Density-matrix conditions for a C₁₂H₁₂ hydrocarbon with one square in the Hubbard model

The molecule is C₁₂H₁₂, with the SMILES C=CC=CC1=CC(C=CC=C)=C1. Its 12 carbons, numbered in that order, have one π orbital each, and the 12 bonds are 1–2–…–11, 5–12 and 7–12. The Hamiltonian is H = −t Σ hᵢⱼ + U Σ nᵢ↑nᵢ↓, where hᵢⱼ = Σσ (c†ᵢσ cⱼσ + h.c.) hops along a bond. Here t = 1 and U = 1.5, so energies are in units of t.

We bound E₀, the lowest energy of this finite lattice model with 12 π electrons and any spin, by minimizing ⟨H⟩ under conditions that every two-electron density matrix obeys. The dual solutions are verified in interval arithmetic.

Bounds are rounded outwards (lower ones down, upper ones up, after a tiny safety margin that can shift even round values). Gaps, gains and their percentages come from the printed numbers.

The Hückel levels are ±2.307, ±1.732, ±1.536, ±1, ±0.565 and 0 (twice), so 12 free electrons leave an open shell, with two in the two orbitals at 0. The best determinant found, which breaks spin symmetry with |n↑ − n↓| up to 0.61, gives E₀ ≤ −10.1306 and a Lanczos vector of spin 0 over 853,776 determinants gives E₀ ≤ −10.5777, a correlation energy of 0.4471.

Averaged over spin rotations and the four permutations of the atoms that preserve H, the one- and two-electron density matrices have 2067 distinct entries, which fix ⟨H⟩ and are tied by ⟨Σnᵢ⟩ = 12 and ⟨c†c(Σnᵢ − 12)⟩ = 0. Condition D asks for ⟨A†A⟩ ≥ 0 for every combination A of products cc, which gives blocks of 78 singlet and 66 triplet pairs. Alone, it lets all 66 electron pairs take the ground state of two electrons with the one-body terms divided by 11. That energy is at least −0.3763 for a singlet and −0.3673 for a triplet, so E₀ ≥ 66×(−0.3763) = −24.8358. This puts 10.44 electrons in one orbital.

Q does the same for c†c†, and G for c†c less a constant, with 144 charge and 144 spin operators. T1 and T2 ask for ⟨A†A + AA†⟩ ≥ 0 with A made of ccc or of c†cc, in which three-electron terms cancel. Here their terms lie on at most two atoms or on one of the 14 connected triples. Symmetry splits the blocks further.

conditions | largest block | seconds | E₀ ≥ | gap/correlation energy
DQ | 37 | 6.6 | −11.891 | 294%
DG | 62 | 21 | −10.748 | 38%
DQG | 62 | 25 | −10.7171 | 31%
DQG + T1 | 66 | 28 | −10.6772 | 22%
DQG + T2 terms within a bond | 62 | 25 | −10.7171 | 31%
DQG + T2 terms on any two atoms | 174 | 37 | −10.6782 | 22%
DQG + T1 + T2 | 204 | 52 | −10.6335 | 12%

The optima found violate the missing conditions by these lowest eigenvalues, for A with a unit vector of coefficients over distinct products of spin orbitals.

optimum | Q (singlet, triplet) | G (charge, spin) | T1 (spin ½, 3/2) | T2 (spin ½, 3/2)
D | −4.6, −4.6 | −13, −52 | −4.0, −2.9 | −26, −24
DQ | imposed | −0.45, −0.29 | −0.069, −0.025 | −0.40, −0.30
DG | −0.059, −0.0051 | imposed | −0.035, −0.0067 | −0.051, −0.0085
DQG | imposed | imposed | −0.0064, −0.0049 | −0.0091, −0.010
DQG + T1 | imposed | imposed | imposed | −0.0053, −0.0068

A most violated T2 operator at the DQG optimum has 0%, 42% and 58% of its weight on one, two and three atoms. Of the 0.0836 that T1 and T2 gain together, T1 alone brings 48% and T2 within bonds 0%. Taking one block out of DQG lowers its unrounded bound by 0.193 for G's spin block, 0.056 for G's charge block, 0.025 for D's singlets, 0.025 for Q's singlets, 0.001 for D's triplets and 0.001 for Q's triplets. Some of the uncertified optimal moments compare with the symmetry-averaged trial state's as follows.

moment | DQ | DQG | all five | trial state
⟨n₁↑n₁↓⟩ | 0.086 | 0.150 | 0.157 | 0.160
⟨n₂↑n₂↓⟩ | 0.094 | 0.184 | 0.188 | 0.190
⟨n₃↑n₃↓⟩ | 0.089 | 0.168 | 0.179 | 0.185
⟨n₄↑n₄↓⟩ | 0.099 | 0.180 | 0.189 | 0.193
⟨n₅↑n₅↓⟩ | 0.095 | 0.173 | 0.183 | 0.190
⟨h₁₂⟩ | 1.617 | 1.572 | 1.586 | 1.603
⟨h₂₃⟩ | 0.933 | 1.015 | 1.003 | 0.989
⟨h₃₄⟩ | 1.375 | 1.344 | 1.365 | 1.381
⟨h₄₅⟩ | 1.034 | 1.087 | 1.088 | 1.073
⟨h₅₆⟩ | 0.891 | 0.904 | 0.908 | 0.910
⟨S₁·S₂⟩ | −0.807 | −0.372 | −0.366 | −0.369
⟨S₂·S₃⟩ | −0.309 | −0.163 | −0.147 | −0.137
⟨S₃·S₄⟩ | −0.606 | −0.268 | −0.270 | −0.269
⟨S₄·S₅⟩ | −0.365 | −0.184 | −0.172 | −0.161
natural occupation 5 | 1.944 | 1.895 | 1.889 | 1.905
natural occupation 6 | 1.000 | 1.000 | 1.000 | 1.000
natural occupation 7 | 1.000 | 1.000 | 0.999 | 1.000
natural occupation 8 | 0.056 | 0.105 | 0.112 | 0.095

As U varies, the first three rungs give these lower bounds.

U | best determinant | trial spin | E₀ ≤ | DQ | DG | DQG | last gap/correlation energy
−4 | −29.482 | 0 | −30.678 | −264.001 | −31.243 | −31.136 | 38%
1 | −11.479 | 0 | −11.689 | −12.475 | −11.778 | −11.761 | 34%
2 | −8.876 | 0 | −9.585 | −11.402 | −9.844 | −9.800 | 30%
4 | −5.482 | 0 | −6.678 | −9.969 | −7.208 | −7.137 | 38%
8 | −2.930 | 0 | −3.913 | −8.234 | −4.538 | −4.485 | 58%
16 | −1.491 | 0 | −2.068 | −6.339 | −2.549 | −2.527 | 80%